Ground state of a quantum graph with one independent loop and nine Dirichlet ends

The wires are AB, BC, BD, BE, DF, DG, FH, FL, GI, HJ, IK, JM, KL, DO, GO, HO, IO, JO, KO, LO, MO, MO of length 1. On each, the Hamiltonian is −d²/dx². At an end marked O, ψ = 0. At the vertices A to M, ψ is continuous and its outgoing slopes add up to zero. Bound the lowest level λ₁.

Bounds are rounded outwards (lower ones down, upper ones up), and the tabulated energies are rounded up. Gaps come from the printed bounds.

The total length is 22, and cutting AB, BC, BD or BE would isolate a part from O, so rearrangement onto an interval with one free end gives λ₁ ≥ π²/1936 ≥ 0.00509.

The torsion function w solves −w″ = 1. Its vertex values, named after the vertices, obey Σ(own − neighbour's)/ℓ = Σℓ/2, summed over a vertex's wires, of lengths ℓ:

2A − 2B = 1
−A + 4B − C − D − E = 2
−2B + 2C = 1
−B + 4D − F − G = 2
−2B + 2E = 1
−2D + 6F − 2H − 2L = 3
−2D + 6G − 2I = 3
−2F + 6H − 2J = 3
−2G + 6I − 2K = 3
−2H + 6J − 2M = 3
−2I + 6K − 2L = 3
−2F − 2K + 6L = 3
−2J + 6M = 3

So (A, B, C, D, E, F, G, H, I, J, K, L, M) = (2665, 2491, 2665, 1273, 2665, 1086, 819, 712, 662, 528, 645, 751, 350)/348.

wire | ℓ | w, with x from the first end | maximum | ∫w | ∫w²
AB | 1 | 2665/348 − x²/2 | 7.658 at A | 7.491 | 56.14
BC | 1 | 2491/348 + x − x²/2 | 7.658 at C | 7.491 | 56.14
BD | 1 | 2491/348 − 3x − x²/2 | 7.158 at B | 5.491 | 31.18
BE | 1 | 2491/348 + x − x²/2 | 7.658 at E | 7.491 | 56.14
DF | 1 | 1273/348 − 13x/348 − x²/2 | 3.658 at D | 3.473 | 12.09
DG | 1 | 1273/348 − 70x/87 − x²/2 | 3.658 at D | 3.089 | 9.69
FH | 1 | 181/58 − 50x/87 − x²/2 | 3.121 at F | 8/3 | 7.21
FL | 1 | 181/58 − 161x/348 − x²/2 | 3.121 at F | 2.723 | 7.49
GI | 1 | 273/116 + 17x/348 − x²/2 | 2.355 at x = 17/348 | 2.211 | 4.91
HJ | 1 | 178/87 − 5x/174 − x²/2 | 2.046 at H | 1.865 | 3.50
IK | 1 | 331/174 + 157x/348 − x²/2 | 2.004 at x = 157/348 | 1.961 | 3.85
JM | 1 | 44/29 − x/87 − x²/2 | 44/29 at J | 39/29 | 1.83
KL | 1 | 215/116 + 70x/87 − x²/2 | 2.177 at x = 70/87 | 2.089 | 4.37
DO | 1 | 1273/348 − 1099x/348 − x²/2 | 3.658 at D | 1.912 | 4.77
GO | 1 | 273/116 − 215x/116 − x²/2 | 2.353 at G | 1.260 | 2.05
HO | 1 | 178/87 − 269x/174 − x²/2 | 2.046 at H | 1.106 | 1.57
IO | 1 | 331/174 − 122x/87 − x²/2 | 1.902 at I | 30/29 | 1.37
JO | 1 | 44/29 − 59x/58 − x²/2 | 44/29 at J | 0.842 | 0.90
KO | 1 | 215/116 − 157x/116 − x²/2 | 1.853 at K | 1.010 | 1.31
LO | 1 | 751/348 − 577x/348 − x²/2 | 2.158 at L | 1.162 | 1.74
MO | 1 | 175/174 − 44x/87 − x²/2 | 1.006 at M | 17/29 | 0.43
MO | 1 | 175/174 − 44x/87 − x²/2 | 1.006 at M | 17/29 | 0.43

For a positive function, the least value of −w″/w is a lower bound (Barta), so λ₁ ≥ 1/max w ≥ 0.1305. As a trial state, w gives λ₁ ≤ ∫w/∫w² ≈ 58.89/269.1, at most 0.2189.

Grounding one more vertex (ψ = 0 there) gives a lowest level of at most λ₂. The new torsion function peaks at 3.108 for A, 2.097 for B, 3.108 for C, 4 for D, 3.108 for E, 58/9 for F, 6.717 for G, 73/10 for H, 7.325 for I, 7.554 for J, 52/7 for K, 7.244 for L and 145/19 for M. With B grounded it has A = 1/2, C = 1/2, D = 2831/2038, E = 1/2, F = 8511/4076, G = 5985/4076, H = 1684/1019, I = 6179/4076, J = 5583/4076, K = 3219/2038, L = 7021/4076, M = 3899/4076 and peaks on FL, so Barta gives λ₂ ≥ 0.476.

With more digits, the energy of w is 58.888/269.12 ≈ 0.2188, and its variance is 22/269.12 − 0.2188² ≈ 0.03387. Temple's bound is 0.2188 − 0.03387/(0.476 − 0.2188), so λ₁ ≥ 0.0871, no better than Barta's 0.1305. Each further step solves −v″ = w and replaces w by v. The table gives its energy and variance, and Temple's bound both with λ₂ ≥ 0.476 and with λ₂ ≥ 0.682, which an exact count of levels proves.

step | upper | variance | lower, with 0.476 | with 0.682 | smaller gap/upper | time so far
1 | 0.21882 | 0.03387 | 0.0871 | 0.1456 | 33% | <1 ms
2 | 0.176881 | 0.00151 | 0.1718 | 0.1738 | 1.7% | 3 ms
3 | 0.174175 | 9.52×10⁻⁵ | 0.17385 | 0.17398 | 0.11% | 5 ms
4 | 0.174001 | 6.1×10⁻⁶ | 0.173980 | 0.173988 | 0.0075% | 8 ms